Three strictly correlated electrons in a nanocrystal of 15 cubes

In continuous space, the density ρ is constant on unit cubes, listed with their lowest corners: A (0,1,0) 0.15, B (0,2,0) 0.15, C (1,2,0) 0.1, D (1,3,0) 0.1, E (2,3,0) 0.1, F (1,0,1) 0.2, G (0,1,1) 0.25, H (1,1,1) 0.2, J (0,2,1) 0.2, K (1,2,1) 0.2, L (0,1,2) 0.5, M (1,1,2) 0.25, P (0,2,2) 0.25, Q (1,2,2) 0.2, R (1,3,2) 0.15. Pairs at distance d repel with w = 1/√(d² + 1). V is the least mean repulsion of any plan, a joint distribution of the 3 positions with density ρ.

Bounds on V are rounded outwards (lower ones down, upper ones up), and the constant κ is rounded up. Gaps come from the printed numbers.

With ∫rρ = (3.1, 6.1, 5.25) and ∫r²ρ = 30.10, the mean d² of a pair is at most (30.10 − 74.38/3) ≈ 5.31, which would need a fixed centre of mass. As w is falling and convex in d², V ≥ 1.194.

A plan on cell centres becomes a continuous one, with the same distances, when all particles slide together across their cells. This one gives V ≤ 1.400:
probability | cells | d² | repulsion, rounded
0.15 | AKL | 3, 4, 3 | 0.500 + 0.447 + 0.500 = 1.447
0.05 | BHL | 3, 5, 2 | 0.500 + 0.408 + 0.577 = 1.485
0.1 | BLQ | 5, 5, 2 | 0.408 + 0.408 + 0.577 = 1.393
0.1 | CMP | 5, 5, 2 | 0.408 + 0.408 + 0.577 = 1.393
0.1 | DGM | 6, 8, 2 | 0.378 + 0.333 + 0.577 = 1.288
0.1 | EGP | 9, 9, 2 | 0.316 + 0.316 + 0.577 = 1.209
0.05 | FJL | 5, 3, 2 | 0.408 + 0.500 + 0.577 = 1.485
0.1 | FJQ | 5, 5, 2 | 0.408 + 0.408 + 0.577 = 1.393
0.05 | FKP | 4, 6, 2 | 0.447 + 0.378 + 0.577 = 1.402
0.05 | GMR | 2, 6, 4 | 0.577 + 0.378 + 0.447 = 1.402
0.05 | HJL | 2, 2, 2 | 0.577 + 0.577 + 0.577 = 1.731
0.1 | HLR | 2, 5, 5 | 0.577 + 0.408 + 0.408 = 1.393

For a lower bound, take any plan and round each coordinate up or down at random, independently and without bias, to a mesh of spacing h. That adds a variance of h²/6 on average, so if w″ ≤ κ the repulsion rises by at most κh²/6 for each pair and axis, or 3κh²/2 in all. Here w″ peaks at d² = 1.5, and κ = 0.203 suffices. Whatever the plan, each cell's weight goes equally to its corners, giving node occupations m. So for any potential u on the nodes, the rounded plan costs at least the mesh bound, Σmu + min(repulsion − Σu), minimized over all their configurations. For h = 1, with an optimal u rounded:
y = 1, z = 0, x = 0, 1: m = 0.01875, 0.01875; u = 0.171, 0.211
y = 2, z = 0, x = 0, 1, 2: m = 0.0375, 0.05, 0.0125; u = 0.21, 0.27, 0.21
y = 3, z = 0, x = 0, 1, 2, 3: m = 0.01875, 0.04375, 0.0375, 0.0125; u = 0.16, 0.21, 0.157, 0.065
y = 4, z = 0, x = 1, 2, 3: m = 0.0125, 0.025, 0.0125; u = 0.088, 0.066, 0
y = 0, z = 1, x = 1, 2: m = 0.025, 0.025; u = 0.206, 0.165
y = 1, z = 1, x = 0, 1, 2: m = 0.05, 0.1, 0.05; u = 0.326, 0.417, 0.325
y = 2, z = 1, x = 0, 1, 2: m = 0.09375, 0.15625, 0.0625; u = 0.412, 0.546, 0.403
y = 3, z = 1, x = 0, 1, 2, 3: m = 0.04375, 0.09375, 0.0625, 0.0125; u = 0.315, 0.397, 0.314, 0.148
y = 4, z = 1, x = 1, 2, 3: m = 0.0125, 0.025, 0.0125; u = 0.182, 0.145, 0.054
y = 0, z = 2, x = 1, 2: m = 0.025, 0.025; u = 0.245, 0.187
y = 1, z = 2, x = 0, 1, 2: m = 0.09375, 0.175, 0.08125; u = 0.398, 0.522, 0.394
y = 2, z = 2, x = 0, 1, 2: m = 0.15, 0.25625, 0.10625; u = 0.514, 0.693, 0.505
y = 3, z = 2, x = 0, 1, 2: m = 0.05625, 0.125, 0.06875; u = 0.384, 0.499, 0.374
y = 4, z = 2, x = 1, 2: m = 0.01875, 0.01875; u = 0.22, 0.175
y = 1, z = 3, x = 0, 1, 2: m = 0.0625, 0.09375, 0.03125; u = 0.291, 0.376, 0.289
y = 2, z = 3, x = 0, 1, 2: m = 0.09375, 0.15, 0.05625; u = 0.37, 0.477, 0.361
y = 3, z = 3, x = 0, 1, 2: m = 0.03125, 0.075, 0.04375; u = 0.281, 0.353, 0.278
y = 4, z = 3, x = 1, 2: m = 0.01875, 0.01875; u = 0.164, 0.122
Rounded down, Σmu is 1.2032 and the minimum is −0.0292, with particles at (2, 2, 1), (0, 3, 2) and (1, 1, 3).

Finer meshes, with upper bounds from sliding plans across cells of side h (the best of which stands for V in gap/V), give
h | nodes | mesh bound | 3κh²/2, rounded up | V ≥ | V ≤ | gap/V | time
1 | 51 | 1.174 | 0.305 | 0.869 | 1.400 | 41% | 0.03 s
1/2 | 239 | 1.251 | 0.077 | 1.174 | 1.307 | 10% | 0.8 s
None of these lower bounds beats the first one, from the moments.

Averages over the finest plan (uncertified):
one electron in | the others' centre | nearest neighbour
A, around (0.5, 1.5, 0.5) | (1.2, 2.3, 2.3) | 2.0
B, around (0.5, 2.5, 0.5) | (1.1, 1.8, 2.3) | 2.1
C, around (1.5, 2.5, 0.5) | (0.8, 1.8, 2.3) | 2.1
D, around (1.5, 3.5, 0.5) | (0.9, 1.7, 2.2) | 2.4
E, around (2.5, 3.5, 0.5) | (0.8, 1.8, 2.0) | 2.7
F, around (1.5, 0.5, 1.5) | (0.8, 2.4, 1.9) | 2.1
G, around (0.5, 1.5, 1.5) | (1.5, 2.5, 1.9) | 1.7
H, around (1.5, 1.5, 1.5) | (0.7, 2.4, 2.1) | 1.7
J, around (0.5, 2.5, 1.5) | (1.3, 1.6, 2.0) | 1.8
K, around (1.5, 2.5, 1.5) | (0.7, 1.5, 1.9) | 1.7
L, around (0.5, 1.5, 2.5) | (1.2, 2.3, 1.4) | 1.7
M, around (1.5, 1.5, 2.5) | (0.9, 2.4, 1.3) | 1.7
P, around (0.5, 2.5, 2.5) | (1.3, 1.8, 1.3) | 1.7
Q, around (1.5, 2.5, 2.5) | (0.7, 1.7, 1.4) | 1.7
R, around (1.5, 3.5, 2.5) | (0.8, 1.5, 1.7) | 2.1